Bounds on the pair-binding energy of an 11-site piece of the triangular lattice in the attractive Hubbard model

The sites, with one orbital each, lie on a triangular grid:

   1   2
 3   4   5   6   7
           8       9
            10  11

The 15 nearest-neighbour bonds are 1–2, 3–4–5–6–7, 10–11, 1–3, 1–4, 2–4, 2–5, 5–8, 6–8, 7–9, 8–10 and 9–11. The Hamiltonian is H = −t Σ hᵢⱼ + U Σ nᵢ↑nᵢ↓, where hᵢⱼ = Σσ (c†ᵢσ cⱼσ + h.c.) hops along a bond. Here t = −1 and U = −4, so energies are in units of |t|.

E(N) is the lowest energy of this finite lattice model with N electrons and any spin. We bound Δ = E(12) + E(10) − 2E(11).

Bounds are rounded outwards (lower ones down, upper ones up). Differences and percentages come from the printed numbers.

The one-electron levels are −2, −1.9283, −1.5482, −1 (twice), −0.5106, 0.2758, 1, 1.3856, 2.1901 and 3.1356, so 11 free electrons leave an open shell, with one in the orbital at −0.5106. Site by site, the frontier orbital is (0.47, 0.40, −0.34, −0.30, −0.38, 0.05, 0.31, 0.05, −0.20, 0.31, −0.20) at −0.5106.

energy | N = 10 | N = 11 | N = 12 | second difference
free electrons | −14.9530 | −15.4636 | −15.9742 | 0.0000
least interaction energy | −20 | −20 | −24 | −4
best determinant found (upper bounds) | −25.881 | −27.504 | −30.511 | −1.384
Lanczos vector (upper bounds) | −27.451 | −29.087 | −32.049 | −1.326

The Lanczos vectors have spins 0, 1/2 and 0. To prove Δ < 0, a lower bound on E(11) must exceed the mean of its neighbours' upper bounds, −29.75. For each N we minimize ⟨H⟩ over moments for which ⟨A†B⟩ is a positive semidefinite matrix and ⟨A†(Σnᵢ − N)⟩ = 0, averaging over the symmetry (6↔8, 7↔10, 9↔11), and verify the dual solution in interval arithmetic. For N = 11 every multiplet has a member with total Sᶻ = ½, so that is fixed too. Rung 0 draws A and B from 1, cᵢσ, nᵢ, nᵢ↑nᵢ↓, cᵢ↑cᵢ↓ and the spins Sᵢ, and each later rung adds a family, all together with adjoints, spin-rotated images and i ↔ j.

rung | added | most moments | seconds | E(10) ≥ | E(11) ≥ | E(12) ≥ | Δ ≥ | Δ ≤
0 | – | 457 | 0.2 | −34.953 | −35.464 | −39.975 | −16.754 | 11.428
1 | nᵢ↓cᵢ↑ on the 11 sites | 655 | 0.3 | −28.670 | −30.406 | −33.085 | −3.581 | 1.312
2 | c†ⱼ↓cᵢ↑cᵢ↓ on the 15 bonds | 1704 | 2.8 | −28.439 | −30.156 | −32.945 | −3.210 | 0.812
3 | nᵢcⱼ↑ on the 15 bonds | 3365 | 15 | −27.820 | −29.613 | −32.409 | −2.055 | −0.274

Rung 3 is the first to prove Δ < 0, so no chemical potential makes N = 11 the ground state. Moving one electron between two separate copies that hold 11 each lowers their total energy by 0.274 to 2.055. The last brackets on the three energies are 0.369, 0.526 and 0.360 wide, which makes that on Δ 1.781 wide, or 134% of the trial states' |Δ|.

Rung 2 gives these bounds when it is told less about the sector. With only the mean number fixed, it admits an equal mixture of 10 and 12 electrons, so no list of operators could prove Δ < 0.

rung 2 with | E(10) ≥ | E(11) ≥ | E(12) ≥ | Δ ≥ | Δ ≤
no condition on Sᶻ | −28.439 | −30.784 | −32.945 | −3.210 | 2.068
only ⟨Σnᵢ⟩ = N | −28.439 | −30.784 | −32.948 | −3.213 | 2.068

These are some of the last rung's uncertified moments, with the symmetry-averaged trial states' in brackets.

moment | N = 10 | N = 11 | N = 12
⟨n₁⟩ | 1.126 (1.322) | 1.268 (1.384) | 1.405 (1.458)
⟨n₂⟩ | 0.855 (0.776) | 0.985 (0.883) | 1.071 (0.955)
⟨n₃⟩ | 0.546 (0.501) | 0.688 (0.539) | 0.765 (0.651)
⟨n₄⟩ | 1.366 (1.443) | 1.403 (1.460) | 1.423 (1.437)
⟨n₅⟩ | 0.929 (0.997) | 0.997 (1.034) | 1.160 (1.256)
⟨n₆⟩ | 1.082 (1.128) | 1.113 (1.195) | 1.139 (1.120)
⟨n₇⟩ | 0.637 (0.493) | 0.777 (0.673) | 0.932 (0.972)
Σ⟨nᵢ↑nᵢ↓⟩ | 3.867 (3.833) | 4.122 (3.979) | 4.753 (4.689)

Around other electron numbers, rung 2 gives:

N | E(N) ≥ | E(N) ≤ | Δ ≥ | trial Δ | Δ ≤
7 | −20.275 | −19.003 | – | – | –
8 | −23.394 | −22.443 | −0.851 | 1.704 | 3.606
9 | −25.462 | −24.179 | −3.475 | −1.536 | 1.030
10 | −28.439 | −27.451 | −0.716 | 1.636 | 3.612
11 | −30.156 | −29.087 | −3.210 | −1.326 | 0.812
12 | −32.945 | −32.049 | −0.306 | 1.682 | 3.474
13 | −34.248 | −33.329 | −2.896 | −1.320 | 0.518
14 | −36.609 | −35.929 | −0.033 | 1.859 | 3.219
15 | −37.643 | −36.670 | – | – | –